Saturation field of competing exchange on the trellis lattice with centred squares, J = (−1, 0.5, 1, 1)

Spins 1/2 sit on the infinite trellis lattice with centred squares. Its 2D cell has three sites (A1, A2, B), and A1(1,0) is A1 shifted by (1,0) cells. Each cell's nine bonds form four symmetry classes:
class 1, J₁ = −1: A1–A1(1,0), A2–A2(1,0) (making chains)
class 2, J₂ = 0.5: A1–A2(0,−1), A1–A2(1,−1) (making chains)
class 3, J₃ = 1: A1–A2 (making dimers)
class 4, J₄ = 1: A1–B, A1–B(1,0), A2–B, A2–B(1,0) (spokes, making one-dimensional strands)
H = Σ J Sᵢ·Sⱼ − h Σ Sᶻᵢ counts each bond once, with ħ = 1. Bound h*, the least h at which the fully polarized state is a ground state.

Bounds are rounded outwards (lower ones down, upper ones up). Gaps come from the printed bounds.

Let p₁, p₂, p₃, p₄ average the singlet projector Π = 1/4 − S·S by class, and n average ν = 1/2 − Sᶻ. A cell's energy exceeds the polarized state's by 2p₁ − p₂ − p₃ − 4p₄ + 3hn. Since 0 ≤ Πᵢⱼ ≤ νᵢ + νⱼ, and the antiferromagnetic couplings sum to 4 at A1 and 4 at B, h* ≤ 4.

Give a magnon, or one flipped spin, the amplitudes u = −2, −2, 3 on A1, A2, B, changing sign with each step along the second axis. A bond's Π is then (Δu)²/2, and by class Σ(Δu)² is 0, 2 × 4² = 32, 0 and 4 × 5² = 100. So h* ≥ (0.5 × 32 + 100)/(2 × 17) = 58/17 > 3.411.

This optimized state lies below the polarized one for h under its entry, by interval arithmetic.
state | h* ≥
one magnon, with Bloch phases (0°, 180°) per cell | 3.414
A search for compact bound states of two, three or four magnons found none that beats one magnon.

Spread the coefficients of 2p₁ − p₂ − p₃ − 4p₄ + 3hn over a cluster to make an operator W, perhaps with added terms whose weights cancel over equivalent places. If W ≥ 0, then summing its symmetry copies shows that no state lies below the polarized one, so h* ≤ h. Here is one of 12 clusters tried with tuned weights, the best trade-off of bound and simplicity in its size range:
I, B with its four neighbours and two further sites: B, A1, A2, A1(−1,0), A2(−1,0), A2(0,−1), A1(−1,1)
The table has the best h at which a search by Newton's method certified each, to 0.001, with the number of free weights in brackets.
cluster | sites | equal weights | tuned weights | added pair terms | added three-site terms | gap relative to 3.414 | seconds
I | 7 | 3.718 | 3.415 (1) | none free | none free | 0.029% | 1

At h = 3.42, number the sites of I from 1 to 7 and share out these weights evenly:
Π, class 1, total 2: 2 over 2–4, 3–5
Π, class 2, total −1: −1 over 2–6, 3–7, 4–6, 5–7
Π, class 3, total −1: −1 over 2–3, 4–5
Π, class 4, total −4: −4 over 1–2, 1–3, 1–4, 1–5
ν, A sites, total 6.84: 5.84 over 2, 3, 4, 5; 1 over 6, 7
ν, B sites, total 3.42: 3.42 over 1
With 1 to 6 flipped spins, W's lowest levels are 0.0029, 0.19, 0.64, 1.8, 3.0, 4.6, and no other sector of flipped spins goes below the least of them. Interval Cholesky factorization proves W ≥ 0.0028 outside the polarized state, where it vanishes, so h* ≤ 3.42. The table's 3.415 comes from a separate certificate at that h, with the weights tuned to seven decimals.

The best upper bound is the table's entry for I with tuned weights, whose certificate isn't printed. So 3.414 ≤ h* ≤ 3.415. The two sides are only 0.001 apart.